Is the CCSD density matrix that of any state? Cyclic CH₂OS with C–S at 2 Å, (6e, 6o)

The model geometry is Cs, with these bond lengths in Å: C–O 1.38; C–S 1.78; S–O 1.75; each C–H 1.09. Angle: H1–C–O 116°. Dihedral: H1–C–O–S −109°. From there C–S is set to 2 Å, with the other exactly given coordinates fixed. H is the Coulomb Hamiltonian of 6 electrons in the 6 natural orbitals of a ¹A′ CASSCF/def2-SVP solution, with 13 inner orbitals (10 a′, 3 a″) kept full. This finite model is defined by its integrals in double precision, and its lower bounds say nothing about the continuum.

Orbitals (Cs labels; main atomic weights):
1 (a′): σ(C–H); H 1s 43%, C 2s 35%
2 (a″): σ(C–H); C 2p 55%, H 1s 44%
3 (a′): σ(C–S); S 3p 59%, C 2p 37%
4 (a′): σ*(C–S); C 2p 47%, S 3p 38%
5 (a′): σ*(C–H); H 1s 53%, C 2s 27%
6 (a″): σ*(C–H); H 1s 53%, C 2p 36%

The determinant Φ with occupations |222000⟩ lies at −511.0975 hartree. E is H's lowest singlet eigenvalue, in millihartree (mEh) from there, and −E will be called the correlation energy. Which positivity conditions do the CCSD moments break, and does that take the CCSD energy below E?

Energy bounds are rounded outwards (lower ones down, upper ones up), and the Hartree–Fock, MP2, CCSD and CCSD(T) energies towards E. The bounds' gaps, and the percentages that follow, come from the printed numbers.

⟨H⟩ is linear in the one- and two-electron density matrices (the moments), so its minimum under conditions that every state obeys is a lower bound, here certified in interval arithmetic. The minimizing moments are called the optimum. With annihilators a, occupations n = a†a and their total N, ⟨B†B⟩ ≥ 0 for any linear combination B of monomials aa (D), a†a† (Q) or a†a (G). For aaa (T1) or a†aa (T2), the three-electron terms cancel in ⟨B†B + BB†⟩ ≥ 0. The moments are spin-invariant, and obey the sum rules ⟨X(N − 6)⟩ = ⟨XS_z⟩ = 0 for X = 1 or a†a.

Full CI (95 ¹A′ functions) gives a state Ψ with the leading weights |222000⟩ 0.942, |220200⟩ 0.035, |112011⟩ 0.0069, |202002⟩ 0.0039, |022020⟩ 0.0029, |211101⟩ 0.0023. Ψ proves E ≤ −70.618 and is numerically exact, so a lower bound's gap to that is its own slack. MP2, CCSD (iterated from the CISD amplitudes) and CCSD(T) are floating-point values for the same H, on the restricted Hartree–Fock solution that Φ relaxes to. Its HOMO–LUMO gap is 0.60 hartree. In mEh from Φ, it lies at −0.617, MP2 at −50.067, CCSD at −70.089 and CCSD(T) at −70.471.

The CCSD moments are symmetrized matrix elements between its left (Λ) and right states. They obey the sum rules and give its energy, but since the two states differ, squares need not be positive. Like the optima, they are uncertified. In this selection, n with no arrow counts both spins, and S is an orbital's spin.
rounded mean of | Ψ | CCSD | DQG+T1+T2 | DQG
n₁ | 1.982 | 1.982 | 1.982 | 1.979
n₂ | 1.978 | 1.978 | 1.977 | 1.976
n₃ | 1.923 | 1.925 | 1.923 | 1.918
n₄ | 0.078 | 0.076 | 0.079 | 0.082
n₅ | 0.020 | 0.020 | 0.020 | 0.022
n₆ | 0.020 | 0.019 | 0.020 | 0.022
a†₄↑a†₄↓a₃↓a₃↑ | −0.186 | −0.184 | −0.186 | −0.191
a†₆↑a†₆↓a₂↓a₂↑ | −0.064 | −0.063 | −0.064 | −0.072
a†₅↑a†₅↓a₁↓a₁↑ | −0.055 | −0.055 | −0.055 | −0.067
S₁·S₂ | −0.005 | −0.005 | −0.005 | −0.003
S₅·S₆ | −0.005 | −0.005 | −0.005 | −0.004

An eigenvalue is the least value of a condition's mean square over B with coefficients of norm 1. For the CCSD moments:
condition | eigenvalue | its operator B
D | −0.00007 | 0.59 a₄↓a₄↑ − 0.56 a₆↓a₆↑ − 0.49 a₅↓a₅↑ − 0.21 a₅↓a₄↑ + 0.21 a₅↑a₄↓ + …
Q | −0.00007 | 0.80 a†₃↑a†₃↓ − 0.41 a†₁↑a†₁↓ + 0.25 a†₁↑a†₃↓ − 0.25 a†₁↓a†₃↑ − 0.20 a†₂↑a†₂↓ + …
G | −0.00010 | 0.41 a†₂↑a₆↑ + 0.41 a†₂↓a₆↓ + 0.41 a†₃↑a₄↑ + 0.41 a†₃↓a₄↓ − 0.39 a†₁↑a₅↑ + …
T1 | above −10⁻⁵ | –
T2 | −0.00010 | 0.47 n₄↑a₃↑ + 0.41 n₄↓a₃↑ − 0.37 n₃↓a₃↑ − 0.24 a†₃↓a₄↓a₄↑ + 0.24 n₄↓a₄↑ + …

CCSD violates D, for example on orbitals 1, 2 [σ(C–H)] and 6 [σ*(C–H)]. Take B₁ = a₁↓a₁↑, B₂ = a₂↓a₂↑ and B₃ = a₆↓a₆↑.
rounded mean of | Ψ | CCSD
B₁†B₁ = n₁↑n₁↓ | 0.986012 | 0.986182
B₂†B₂ = n₂↑n₂↓ | 0.983705 | 0.983928
B₃†B₃ = n₆↑n₆↓ | 0.004730 | 0.004644
B₁†B₂ = a†₁↑a†₁↓a₂↓a₂↑ | 0.003995 | 0.004028
B₁†B₃ = a†₁↑a†₁↓a₆↓a₆↑ | −0.023896 | −0.023992
B₂†B₃ = a†₂↑a†₂↓a₆↓a₆↑ | −0.063531 | −0.063480
For B = B₁ + 3B₂ + 45B₃, the last column gives ⟨B†B⟩ = 0.986182 + 9×0.983928 + 2025×0.004644 + 6×0.004028 − 90×0.023992 − 270×0.063480 = −0.029078, against 0.137567 in Ψ.

CCSD violates Q, for example on orbitals 1 [σ(C–H)], 3 [σ(C–S)] and 4 [σ*(C–S)]. Take B₁ = a†₄↑a†₄↓, B₂ = a†₃↑a†₃↓ and B₃ = a†₁↑a†₃↓.
rounded mean of | Ψ | CCSD
B₁†B₁ = (1−n₄↑)(1−n₄↓) = 1 − n₄↑ − n₄↓ + n₄↑n₄↓ | 0.958369 | 0.959493
B₂†B₂ = (1−n₃↑)(1−n₃↓) = 1 − n₃↑ − n₃↓ + n₃↑n₃↓ | 0.036318 | 0.035281
B₃†B₃ = (1−n₁↑)(1−n₃↓) = 1 − n₁↑ − n₃↓ + n₁↑n₃↓ | 0.001375 | 0.000980
B₁†B₂ = a₄↓a₄↑a†₃↑a†₃↓ = a†₃↑a†₃↓a₄↓a₄↑ | −0.185899 | −0.183960
B₁†B₃ = a₄↓a₄↑a†₁↑a†₃↓ = a†₁↑a†₃↓a₄↓a₄↑ | −0.003381 | −0.003688
B₂†B₃ = −(1 − n₃↓)a†₁↑a₃↑ | 0.000393 | 0.000486
For B = 4B₁ + 21B₂ + 5B₃, the last column gives ⟨B†B⟩ = 16×0.959493 + 441×0.035281 + 25×0.000980 − 168×0.183960 − 40×0.003688 + 210×0.000486 = −0.015431, against 0.100775 in Ψ.

CCSD violates G, for example on orbitals 2 [σ(C–H)], 3 [σ(C–S)], 4 [σ*(C–S)] and 5, 6 [σ*(C–H)]. Take B₁ = a†₅↑a₂↓, B₂ = a†₄↑a₂↓ and B₃ = a†₃↑a₆↓.
rounded mean of | Ψ | CCSD
B₁†B₁ = n₂↓(1−n₅↑) = n₂↓ − n₂↓n₅↑ | 0.983147 | 0.983346
B₂†B₂ = n₂↓(1−n₄↑) = n₂↓ − n₂↓n₄↑ | 0.951107 | 0.951848
B₃†B₃ = (1−n₃↑)n₆↓ = n₆↓ − n₃↑n₆↓ | 0.001235 | 0.000785
B₁†B₂ = −n₂↓a†₄↑a₅↑ | 0.000777 | 0.000713
B₁†B₃ = a†₂↓a₅↑a†₃↑a₆↓ = a†₂↓a†₃↑a₆↓a₅↑ | 0.005617 | 0.005487
B₂†B₃ = a†₂↓a₄↑a†₃↑a₆↓ = a†₂↓a†₃↑a₆↓a₄↑ | −0.027594 | −0.027085
For B = B₁ − 4B₂ − 133B₃, the last column gives ⟨B†B⟩ = 0.983346 + 16×0.951848 + 17689×0.000785 − 8×0.000713 − 266×0.005487 − 1064×0.027085 = −0.184907, against 7.186420 in Ψ.

The lower bounds L are:
conditions | L | gap over −E | seconds
DQ | −237.880 | 237% | 0.03
DQG | −75.965 | 7.6% | 0.05
DQG+T1 | −71.595 | 1.4% | 0.08
DQG+T1+T2 | −70.739 | 0.17% | 0.4
Each comes with an identity ⟨H⟩ − L = a sum of squares, which holds for any moments that obey the sum rules. Split by condition, the certificates found give, in mEh:
certificate | moments | D | Q | G | T1 | T2 | rounding | ⟨H⟩ − L
DQ | Ψ | 80.082 | 87.179 | – | – | – | 0.001 | 167.262
DQ | CCSD | 80.242 | 87.550 | – | – | – | −0.001 | 167.791
DQG | Ψ | 0.701 | 0.674 | 3.971 | – | – | 0.001 | 5.347
DQG | CCSD | 0.681 | 0.665 | 4.530 | – | – | 0.000 | 5.876
DQG+T1 | Ψ | 0.028 | 0.045 | 0.488 | 0.414 | – | 0.002 | 0.977
DQG+T1 | CCSD | 0.014 | 0.069 | 0.993 | 0.429 | – | 0.001 | 1.506
DQG+T1+T2 | Ψ | 0.001 | 0.001 | 0.062 | 0.004 | 0.052 | 0.001 | 0.121
DQG+T1+T2 | CCSD | 0.007 | 0.003 | 0.250 | 0.007 | 0.383 | 0.000 | 0.650

CCSD is at least 0.529 mEh above E (about 0.75% of −E), although no state has its moments. CCSD(T) is at least 0.147 mEh above E (about 0.21% of −E). MP2 is at least 20.551 mEh above E (about 29% of −E).